Quantum free energy of scalar vibrations on a two-dimensional net with coordination 3, 4 and 5 at T = 1/4

The infinite net has sites A to E in each cell (r₁,r₂). The bonds are A–B, A–E, A–E(0,−1), B–B(0,1), B–C, C–C(0,1), C–D, D–D(0,1), D–E(−1,0), E–E(0,1) and their translates, where a bare letter means cell 0. Each site has one displacement u, with mass 1 on A, C, D, E and 2 on B. Bonds have energy ½κ(u − u′)², with κ = 1 on every bond. With ħ and Boltzmann's constant 1, bound W, the excess of the quantum over the classical free energy per mode.

Bounds are rounded outwards (lower ones down, upper ones up), and the gaps between them come from the printed numbers.

W is the mean of g = T ln(sinh y/y), y = 2√x, over the eigenvalues x = ω² of D, the matrix of force constants with each row divided by the mass of its site. As a sum of T ln(1 + x/ν²) over Matsubara frequencies ν, g(x) has derivatives of alternating sign. The absolute entries of D map the site weights (3, 1, 2, 4, 7) to (24, 11/2, 17, 33, 59), at most 17/2 times as much, so x ≤ 17/2.

Site A has one spring to mass 2 and two springs to mass 1, so Dᵢᵢ = 3 and (D²)ᵢᵢ = 3² + 1/2 + 2×1 = 23/2.
Site B has two springs to mass 2 and two springs to mass 1, so Dᵢᵢ = 2 and (D²)ᵢᵢ = 2² + 2×1/4 + 2×1/2 = 11/2.
Site C has one spring to mass 2 and three springs to mass 1, so Dᵢᵢ = 4 and (D²)ᵢᵢ = 4² + 1/2 + 3×1 = 39/2.
Site D has four springs to mass 1, so Dᵢᵢ = 4 and (D²)ᵢᵢ = 4² + 4×1 = 20.
Site E has five springs to mass 1, so Dᵢᵢ = 5 and (D²)ᵢᵢ = 5² + 5×1 = 30.

For k = 0, 1, …, the moments mₖ = ⟨xᵏ⟩ begin 1, 18/5, 173/10, 957/10, 4599/8, 18213/5, 1916713/80, 12961327/80. The means of (17/2 − x)xᵏ begin 49/10, 133/10, 1027/20, 9543/40, 99507/80, 112051/16.

A Gauss, Radau or Lobatto rule replaces the spectrum by a few weighted nodes with the same moments up to order K, fixing none, one or both ends of x's range as nodes. The others are the roots of a polynomial that is orthogonal under the weight which vanishes at those ends. The rule integrates a Hermite interpolant of g, whose remainder has one sign, so rules with a node at 0 give lower bounds and the others upper bounds.
K = 1: Lobatto gives (49/85) g(0) + (36/85) g(17/2), so W ≥ 0.357.
   Gauss gives g(18/5), so W ≤ 0.442.
K = 2: Radau gives (217/865) g(0) + (648/865) g(173/36), so W ≥ 0.414.
   Radau gives (343/405) g(19/7) + (62/405) g(17/2) ≈ 0.2981 + 0.1292, so W ≤ 0.428.
K = 3: Lobatto gives 0.1712 g(0) + 0.74256 g(1027/266) + 0.08624 g(17/2) ≈ 0 + 0.34672 + 0.07276, so W ≥ 0.4194.
   Gauss, from the roots of 434x² − 3342x + 4523, gives 0.55963 g(1.7520) + 0.4404 g(5.948) ≈ 0.13649 + 0.28624, so W ≤ 0.4228.
K = 4: Radau, from the roots of 18092x² − 165576x + 314739, gives 0.1006 g(0) + 0.586700 g(2.69374) + 0.31272 g(6.4581) ≈ 0 + 0.205250 + 0.216055, so W ≥ 0.42130.
   Radau, from the roots of 5978x² − 38885x + 42898, gives 0.44624 g(1.4080) + 0.509882 g(5.09673) + 0.04388 g(17/2) ≈ 0.09004 + 0.29503 + 0.03702, so W ≤ 0.42209.
K = 5: Lobatto, from the roots of 42898x² − 343377x + 556242, gives 0.076455 g(0) + 0.510367 g(2.25543) + 0.386455 g(5.74907) + 0.026723 g(17/2) ≈ 0 + 0.154155 + 0.244874 + 0.022545, so W ≥ 0.42157.
   Gauss, from the roots of 126628x³ − 1480116x² + 4676517x − 3347754, gives 0.305300 g(1.01187) + 0.4829234 g(3.79859) + 0.2117765 g(6.8782) ≈ 0.045916 + 0.222624 + 0.153261, so W ≤ 0.42181.

Gaps are relative to the last row's midpoint, W ≈ 0.422, and K = 9 is skipped.
K | W ≥ | W ≤ | gap/W
6 | 0.421682 | 0.421748 | 0.016%
7 | 0.421702 | 0.421723 | 0.0050%
8 | 0.4217119 | 0.4217180 | 0.0014%
10 | 0.42171449 | 0.42171505 | 0.00013%
11 | 0.42171465 | 0.42171483 | 4.3×10⁻⁵%
These rules and 20 exact moments took 0.08 s. The Wigner–Kirkwood series begins 3/5 − 173/450 + 2552/4725 − 73/75 ≈ −0.2177, with growing terms from the second on. Over a range of T, K = 8 gives:
T | W ≥ | W ≤
1 | 0.144467 | 0.144468
1/2 | 0.263742 | 0.263743
1/4 | 0.421711 | 0.421718
1/8 | 0.57498 | 0.57523
1/16 | 0.6930 | 0.6943

The derivatives of √x and ln x alternate too, so the K = 11 rules put the zero-point energy per mode at 0.8969 ≤ ⟨ω⟩/2 ≤ 0.8992. For the classical free energy T⟨ln(ω/T)⟩ they give only the upper bound 0.4746, since the lower rule has a node at ω = 0.